An organic radical with 5 nuclei, in a field

An electron spin 1/2 has H = 70 Sᶻ + Σ A S·I (model values, MHz) with 4 × ¹H (I = 1/2, A = 15) and 1 × ²H (I = 1, A = −40). Bound the lowest energy E at M = Sᶻ + Σ Iᶻ = 1/2 and 3/2.

Bounds are rounded outwards (lower ones down, upper ones up), and the pieces' minima and the coefficients in Hψ/ψ are rounded down. Gains and percentages come from the printed bounds.

A star of bonds has no sign problem, so by Perron–Frobenius each group's total spin K is maximal in the lowest state, K = (2, 1). Give each a piece A S·K + βSᶻ − μm, with m = Sᶻ + Kᶻ. These sum to H − μM if Σβ = 70 + μ, and then E ≥ μM + the sum of their minima. Their lower Breit–Rabi levels are −A/4 − μm − ½√(A²(K+½)² + 2Aβm + β²), or AK/2 ± β/2 − μm in the stretched states m = ±(K+½). With μ = 0, β = (70, 0) gives E ≥ −52.372 − 20.000 = −72.372 at every M.

Barta's bound is E ≥ min Hψ/ψ for any ψ > 0, with the off-diagonal elements made negative. View a group as 2K qubits with n up, and take ψ = Π zⁿ. To the diagonal energy, flip-flops add −Σ|A|z(2K − n)/2 with the electron up, and −Σ|A|n/(2z) with it down.

M = 1/2. The basis state Sᶻ = −1/2, Kᶻ = (2, −1) gives E ≤ −(70 + 15×2 + 40×1)/2 = −70. With μ = −5.9 the minima are:
  A = 15, β = 79.1, at m = 3/2: −3.75 + 8.85 − ½√(37.5² + 3559.5 + 79.1²) ≥ −47.869
  A = −40, β = −15, at m = −3/2 (stretched): −20 + 7.5 − 8.85 ≥ −21.350
So E ≥ −47.869 − 21.350 − 2.95 = −72.169. With z = (3.8, 1), Hψ/ψ is at least:
  electron up, Σn = 3: −114 + 36n₁, least at (1, 2): −78
  electron down, Σn = 4: −40 − 9.474n₁, least at (4, 0): −77.896
So E ≥ −78 by Barta. Diagonalizing 6 states certifies [−72.16564, −72.16563], with ⟨Kᶻ⟩ ≈ (1.95, −0.97).

M = 3/2. The basis state Sᶻ = −1/2, Kᶻ = (2, 0) gives E ≤ −(70 + 15×2)/2 = −50. With μ = 15 the minima are:
  A = 15, β = 19, at m = 3/2: −3.75 − 22.5 − ½√(37.5² + 855 + 19²) ≥ −51.854
  A = −40, β = 66, at m = −1/2: 10 + 7.5 − ½√(60² + 2640 + 66²) ≥ −33.969
So E ≥ −51.854 − 33.969 + 22.5 = −63.323. With z = (5.1, 3.3), Hψ/ψ is at least:
  electron up, Σn = 4: −245 + 45.75n₁ + 46n₂, least at (4, 0): −62
  electron down, Σn = 5: −40 − 8.971n₁ + 13.939n₂, least at (4, 1): −61.945
So E ≥ −62 by Barta. Diagonalizing 5 states certifies [−59.1293, −59.1292], with ⟨Kᶻ⟩ ≈ (1.94, −0.01).

Each bound's distance from the upper end of E's enclosure, relative to that end's gain below the basis state. The last two bounds optimize a log ψ that is quadratic in the n's:
M | gain | pieces | Barta | quadratic, lower | quadratic, upper
1/2 | 2.16563 | 0.16% | 269% | −72.16601 (0.018%) | −72.16554 (<0.01%)
3/2 | 9.1292 | 46% | 31% | −59.1293 (<0.01%) | −59.1292 (<0.01%)